An exciton moving across a magnetic field

An electron and a hole with mass ratio m_h/m_e = 1.5 have pseudomomentum K = 2 across a field B = 0.5, which puts their guiding centres K/B = 4 apart. In units with reduced mass and Coulomb coupling 1, their relative motion has H = ½(p + A)² + 0.03(x − 4)² + 0.03y² − 1/r, with A = (−0.05y, 0.05x, 0). Enclose E, the lowest level with odd parity under z → −z, in the 3D continuum.

Bounds, including intermediate ones, are rounded outwards (lower ones down, upper ones up). Gaps and percentages come from the printed numbers.

Expanded, H = H₀ − 1/r with H₀ = ½p² + 0.03125ρ² − 0.24x + 0.05L_z + 0.48, where ρ² = x² + y². Its normal modes have Ω⁴ − 0.13Ω² + 0.0036 = 0, or Ω = 0.2 and 0.3, and motion along z is free. So its spectrum in the sector starts at E₀ = 0.25.

By the diamagnetic inequality in the half-space z > 0, 0.36(p + A)² − 1/r ≥ −0.125/0.72. The rest of H is at least 0.1303, so E ≥ −0.0434. Giving 0.3p² to the attraction puts its level n = 2 at −0.125/0.6. Then H₀ − 0.3p² has Ω⁴ − 0.055Ω² + 5.063e-4 = 0, or Ω = 0.1081 and 0.2081; and a classical minimum of −0.032, so it's at least 0.1261. Together, E ≥ −0.0823. From above, the trial function r e^(−λr) with nℓ, m = 2p, 0 has ⟨H⟩ = 0.5λ² − 0.5λ + 0.48 + 0.09375/λ², and λ = 0.83 gives E ≤ 0.5456.

To prove E ≥ ε, show that H − ε has no negative eigenvalue. For a share t of the kinetic energy, write H − ε = [t(p² + λ²)/2 − 1/r] + W. The bracket is diagonal in the Sturmians, which are Coulomb functions with the common exponent λ and ⟨1/r⟩ = 1. Its entries are tλn − 1, with n = radial nodes + ℓ + 1, so only the first few are negative. If W ≥ 0, then W ≥ WP(PWP)⁻¹PW for any projector P (Aronszajn), and with P on a few Sturmians that leaves a finite matrix. For one function φ, with w = ⟨s, Wφ⟩ on each Sturmian s, the determinant changes sign, so that one negative eigenvalue is lifted, if ⟨φ, Wφ⟩ + Σw²/(tλn − 1) < 0. Sturmians left out of a table have w = 0.

Take t = 0.37, λ = 1 and ε = 0. Then H₀ − 0.185p² has Ω⁴ − 0.08375Ω² + 0.001359766 = 0, or Ω = 0.148431 and 0.248431; and a classical minimum of −0.0120407, so it's at least 0.18639. That is at least ε + tλ²/2 = 0.185, so W ≥ 0. For the single Sturmian φ with nℓ, m = 2p, 0, which L_z annihilates,
  Wφ = [1.26/r − 0.02 + 0.03125ρ² − 0.24x]φ.
The table has each operator's element between s and φ at λ = 1. By scaling, w is their sum with the weights −0.02, 0.03125 and −0.24, plus 1.26 for s = φ.
s (nℓ, m) | overlap | ρ² | x | w | tλn − 1 | w²/(tλn − 1)
2p, 0 | 2 | 6 | 0 | 1.408 | −0.26 | −7.625
3p, 0 | −1 | −9 | 0 | −0.2613 | 0.11 | 0.6207
3d, 1 | 0 | 0 | −3√2/2 | 0.5091 | 0.11 | 2.356
3d, −1 | 0 | 0 | 3√2/2 | −0.5091 | 0.11 | 2.356
4p, 0 | 0 | 9√10/5 | 0 | 0.1779 | 0.48 | 0.06593
4d, 1 | 0 | 0 | √3/2 | −0.2078 | 0.48 | 0.08996
4d, −1 | 0 | 0 | −√3/2 | 0.2078 | 0.48 | 0.08996
4f, 0 | 0 | −12√10/5 | 0 | −0.2372 | 0.48 | 0.1172
5p, 0 | 0 | −3√5/5 | 0 | −0.04193 | 0.85 | 0.0021
5f, 0 | 0 | 6√5/5 | 0 | 0.08385 | 0.85 | 0.0083
The last column and ⟨φ, Wφ⟩ = 1.408 add up to −0.51 < 0. That lifts the bracket's only negative entry, so E ≥ 0.

Now P takes all Sturmians with n ≤ N. The upper bound is Rayleigh–Ritz's in the same shells, with its own λ, and both are checked in interval arithmetic.
N | functions | λ | t | lower | upper | gap/binding | seconds, given λ
2 | 1 | 0.9 | 0.43 | −0.01 | 0.55 | 4.4 | 0.01
3 | 4 | 0.95 | 0.31 | 0.058 | 0.29 | 1.8 | 0.02
4 | 10 | 0.95 | 0.28 | 0.077 | 0.196 | 0.93 | 0.02
6 | 35 | 0.95 | 0.24 | 0.101 | 0.145 | 0.34 | 0.02
8 | 84 | 0.95 | 0.226 | 0.1116 | 0.1291 | 0.14 | 0.08
11 | 220 | 1.2 | 0.15 | 0.1185 | 0.1227 | 0.033 | 0.2
15 | 560 | 1.5 | 0.1 | 0.12084 | 0.12149 | 0.0051 | 1
λ and t are only roughly tuned in each row, so a row can do worse than an earlier bound. The binding energy obeys 0.12851 ≤ E₀ − E ≤ 0.12916, and relative gaps use its lower end. The earlier lower bounds fall short of the best upper one by 128% (diamagnetic inequality), 159% (shared kinetic energy) and 95% (one-function projection).

Keeping only the lowest angular momenta, at N = 11 and the same λ, with t searched afresh:
max ℓ | its weight in ψ at N = 15 (uncertified) | lower | upper
1 | 0.2974 | −0.01 | 0.54
2 | 0.3669 | 0.047 | 0.28
3 | 0.1594 | 0.078 | 0.184
4 | 0.0876 | 0.092 | 0.155
5 | 0.0470 | 0.103 | 0.139

The best Ritz function's moments (uncertified), with the first trial's in brackets, are ⟨1/r⟩ ≈ 0.182 (0.415), ⟨x²⟩ ≈ 15.1 (2.18), ⟨y²⟩ ≈ 1.91 (2.18), ⟨z²⟩ ≈ 25.5 (6.53), ⟨x⟩ ≈ 3.61 (0) and ⟨L_z⟩ ≈ −0.651 (0).

Other levels, bounded the same way:
sector | level | lower | upper | level − E ≥ | ≤
even in z | 1 | −0.06408 | −0.06407 | −0.18557 | −0.18491

Varying m_h/m_e, which leaves E₀ the same:
m_h/m_e | binding at least | at most
1.25 | 0.1281 | 0.1295
1.5 | 0.12851 | 0.12916
2 | 0.1283 | 0.1309
5 | 0.1313 | 0.1359